Ground-state phase diagram of the Ising model on the edge-decorated honeycomb lattice

The infinite edge-decorated honeycomb lattice has sites (2,0), (0,2) of type A and (3,0), (1,1), (0,3) of type B, repeated with periods (2,2) and (−2,4), with metric R² = x² + xy + y². Each site has a spin σ = ±1, and H = Σ J σᵢσⱼ − Σ h σᵢ, counting each pair once, with couplings labelled by symmetry class.

class | R² | example | pairs per site
1 | 1 | (2,0) to (1,1), A–B | 6/5
2 | 3 | (3,0) to (1,1), B–B | 6/5

Bound the ground-state energy per site, E₀, for all real J₁, J₂, h_A and h_B.

With spatial averages M = ⟨σ⟩ and C = ⟨σᵢσⱼ⟩, the energy per site is E = −(2/5)h_A M_A − (3/5)h_B M_B + (6/5)J₁C₁ + (6/5)J₂C₂. An inequality that holds in every state of a small cluster can be averaged over all the cluster's symmetry images. That makes it a linear constraint on these moments in any configuration, periodic or not. Below, a, b, c, … are the values on a cluster's sites, in order, and brackets give the classes of their pairs. A star marks the image under reversal of all spins.

On the pair a (2,0), b (1,1) [types AB; in class 1], L₁ = ⟨(1−a)(1−b)⟩ = 1 − M_A − M_B + C₁ ≥ 0.
On the sites of L₁, L₂ = ⟨(1−a)(1+b)⟩ = 1 − M_A + M_B − C₁ ≥ 0.
On (3,0), (1,1) [types BB; in class 2], L₃ = ⟨(1−a)(1−b)⟩ = 1 − 2M_B + C₂ ≥ 0.
On the triangle a (2,0), b (3,0), c (1,1) [types ABB; ab, ac in class 1; bc in 2], ⟨(b+c−a)²⟩ = 3 − 4C₁ + 2C₂ ≥ 1, as the sum is odd, so L₄ = 1 − 2C₁ + C₂ ≥ 0.
On (2,−1), (3,0), (1,1) [types BBB; all pairs in class 2], (a+b+c)² ≥ 1 gives L₅ = 1 + 3C₂ ≥ 0.
On the sites of L₄, (a+b+c)² ≥ 1 gives L₆ = 1 + 2C₁ + C₂ ≥ 0.
On the centred triangle a (2,−1), b (2,0), c (3,0), d (1,1) [types BABB; ab, bc, bd in 1; ac, ad, cd in 2], ⟨(a+b+c+d−1)²⟩ = 5 − 2M_A − 6M_B + 6C₁ + 6C₂ ≥ 1, so L₇ = 2 − M_A − 3M_B + 3C₁ + 3C₂ ≥ 0.
On the sites of L₇, ⟨(a−b+c+d+1)²⟩ = 5 − 2M_A + 6M_B − 6C₁ + 6C₂ ≥ 1, so L₈ = 2 − M_A + 3M_B − 3C₁ + 3C₂ ≥ 0.

These and their starred images, with the obvious 1 − C₂ ≥ 0, enclose a polytope with 8 vertices, listed here up to reversal. As E is linear, its least value at a vertex bounds E₀ from below.

vertex | k with Lₖ = 0 | M_A | M_B | C₁ | C₂ | E
I | 1, 2, 2*, 3, 4, 8* | 1 | 1 | 1 | 1 | (6J₁ + 6J₂ − 2h_A − 3h_B)/5
II | 1, 2, 3, 4, 5, 7, 8, 8* | 1 | 1/3 | 1/3 | −1/3 | (2J₁ − 2J₂ − 2h_A − h_B)/5
III | 1, 2, 3*, 5, 6, 7, 7*, 8 | 1 | −1/3 | −1/3 | −1/3 | (h_B − 2J₁ − 2J₂ − 2h_A)/5
IV | 1, 1*, 2*, 3, 6, 7 | −1 | 1 | −1 | 1 | (6J₂ + 2h_A − 6J₁ − 3h_B)/5

Periodic structures realize these:
I: σ = +1 everywhere.
II: σ = −1 only where x + 2y ≡ 0 mod 6 (5-site cell).
III: σ = −1 only where y ≡ 1 mod 2 (5-site cell).
IV: σ = −1 on type A and σ = +1 on type B.

As all 8 are realized, the bound is always exact. A realized vertex is a ground state wherever no adjacent vertex (in brackets) is lower, for example:
II: 2J₁ + 4J₂ ≥ h_B (I), J₁ + 2J₂ + h_A + h_B ≥ 0 (I*), 2h_A + h_B ≥ 0 (II*), h_B ≥ 2J₁ (III), h_A ≥ J₁ (III*), 4J₂ + 2h_A ≥ 4J₁ + h_B (IV).
III: 4J₁ + 4J₂ + 2h_A + h_B ≥ 0 (I*), 2J₁ ≥ h_B (II), J₁ + h_A ≥ 0 (II*), 2h_A ≥ h_B (III*), 2J₂ + h_A ≥ J₁ + h_B (IV), 4J₂ + h_B ≥ 2J₁ (IV*).
IV: 3J₁ ≥ h_A (I), 2J₁ + h_B ≥ 0 (I*), 4J₁ + h_B ≥ 4J₂ + 2h_A (II), J₁ + h_B ≥ 2J₂ + h_A (III), 2J₁ + h_B ≥ 4J₂ (III*), 3h_B ≥ 2h_A (IV*).

The last table starts from the box in which each moment has its own range, and admits the Lₖ by cluster size. It counts the region's vertices and those that a structure realizes. The searches whose results were kept took under 0.01 s, with candidate clusters and inequalities already listed.

inequalities | vertices | realized | relative volume
none | 16 | 4 | 6.75
up to 2 sites | 8 | 4 | 1.41
up to 3 sites | 12 | 8 | 1.06
up to 4 sites | 8 | 8 | 1.00